Counting the levels of AlN¹⁹⁺ under −12.5 at R = 0.8

An electron in ℝ³ has H = −½Δ − 13/r_A − 7/r_B in atomic units, with A and B fixed 0.8 apart. How many states, not counting spin, lie below E = −12.5?

Intervals for energies are rounded outwards (lower ends down, upper ends up). The percentage comes from the printed numbers.

The united atom, of charge 20, has n < 4 there, or 1 + 4 + 9 = 14 states. The classical phase space holds 18.3. None of this is a proof.

With ξ = (r_A+r_B)/0.8, η = (r_B−r_A)/0.8 and axial angular momentum ±m, 2r_Ar_B(H + 12.5) splits into
X = −∂(ξ²−1)∂ + m²/(ξ²−1) + 4(ξ²−1) − 16ξ and Y = −∂(1−η²)∂ + m²/(1−η²) + 4(1−η²) − 4.8η.
Its positive prefactor keeps the number of negative directions, so each pair of eigenvalues with αᵢ + βⱼ < 0 is one level under −12.5, whose united-atom name has l = j+m and n = i+l+1. On Laguerre and Legendre series X and Y are diagonal plus squares. Dropping all squares gives αᵢ ≥ 4(2i+m+1) − m²/4 − 28 and βⱼ ≥ l(l+1) − 4.8. Keeping the squares among the first N and L coefficients raises these floors, and setting the other coefficients to zero gives ceilings. That brackets the number of levels at each m:
N | L | m=0 | m=1 | m=2 | m≥3 | states | time
0 | 0 | 0–16 | 0–9 | 0–5 | 0–1 | 0–46 | 1 ms
2 | 3 | 6–14 | 4–7 | 1–2 | 0 | 16–32 | 6 ms
3 | 5 | 8–9 | 4 | 1 | 0 | 18–19 | 7 ms
4 | 7 | 8 | 4 | 1 | 0 | 18 | 8 ms

Here are the eigenvalues, each certified to a unit in its last place, and the last β with which each α has a negative sum. All of them grow with m, so the first empty m ends the list.
m = 0: α = −16.9, −10.9, −1.9, 9.8, …; β = −0.6, 5.3, 8.4, 14.2, 22.1, …. −16.9 pairs up to 14.2 (1sσ to 4fσ); −10.9 pairs up to 8.4 (2sσ to 4dσ); −1.9 pairs up to −0.6 (3sσ).
m = 1: α = −15.7, −7.4, 3.1, …; β = 3.7, 8.8, 14.3, 22.2, …. −15.7 pairs up to 14.3 (2pπ to 4fπ); −7.4 pairs up to 3.7 (3pπ).
m = 2: α = −14.0, −4.0, …; β = 8.7, 14.7, …. −14.0 pairs up to 8.7 (3dδ).
m = 3: α = −12.0, …; β = 15.2, …. No sum is negative.
That makes exactly 8 + 2×(4 + 1) = 18 states.

Compared with the united atom, 4fπ, 4dσ and 4fσ have sunk below −12.5. As 18 > 14, merging the nuclei, which does bound the ground state from below, fails for excited ones. The last level in is 4fπ, in [−13.76, −13.75], and the first out is 4fδ, in [−12.02, −12.01]. Phase space was 1.7% too high.

At R = 1.6, X's last terms become 16(ξ²−1) − 32ξ, and Y's 16(1−η²) − 9.6η.
m = 0: α = −27.74, −15.24, 1.52, …; β = −1.40, 12.67, 14.98, 21.57, 28.77, …. −27.74 pairs up to 21.57 (1sσ to 4fσ); −15.24 pairs up to 14.98 (2sσ to 4dσ).
m = 1: α = −22.8, −7.8, 10.7, …; β = 6.8, 17.7, 21.4, 29.1, …. −22.8 pairs up to 21.4 (2pπ to 4fπ); −7.8 pairs up to 6.8 (3pπ).
m = 2: α = −17.5, −0.5, …; β = 15.1, 23.7, …. −17.5 pairs up to 15.1 (3dδ).
m = 3: α = −12.0, …; β = 23.7, …. No sum is negative.
That makes exactly 7 + 2×(4 + 1) = 17 states. From R = 0.8, the list loses 3sσ.

At R = 3.2, X's last terms become 64(ξ²−1) − 64ξ, and Y's 64(1−η²) − 19.2η.
m = 0: α = −51.3, −23.2, 9.2, …; β = −3.0, 27.3, 32.8, 52.4, …. −51.3 pairs up to 32.8 (1sσ to 3dσ); −23.2 pairs up to −3.0 (2sσ).
m = 1: α = −38.4, −8.0, …; β = 13.2, 41.2, …. −38.4 pairs up to 13.2 (2pπ).
m = 2: α = −25.3, …; β = 29.4, …. No sum is negative.
That makes exactly 4 + 2×(1) = 6 states. From R = 0.8, the list loses 3dδ, 3dπ, 3pπ, 3pσ, 3sσ, 4fπ, 4fσ and 4dσ.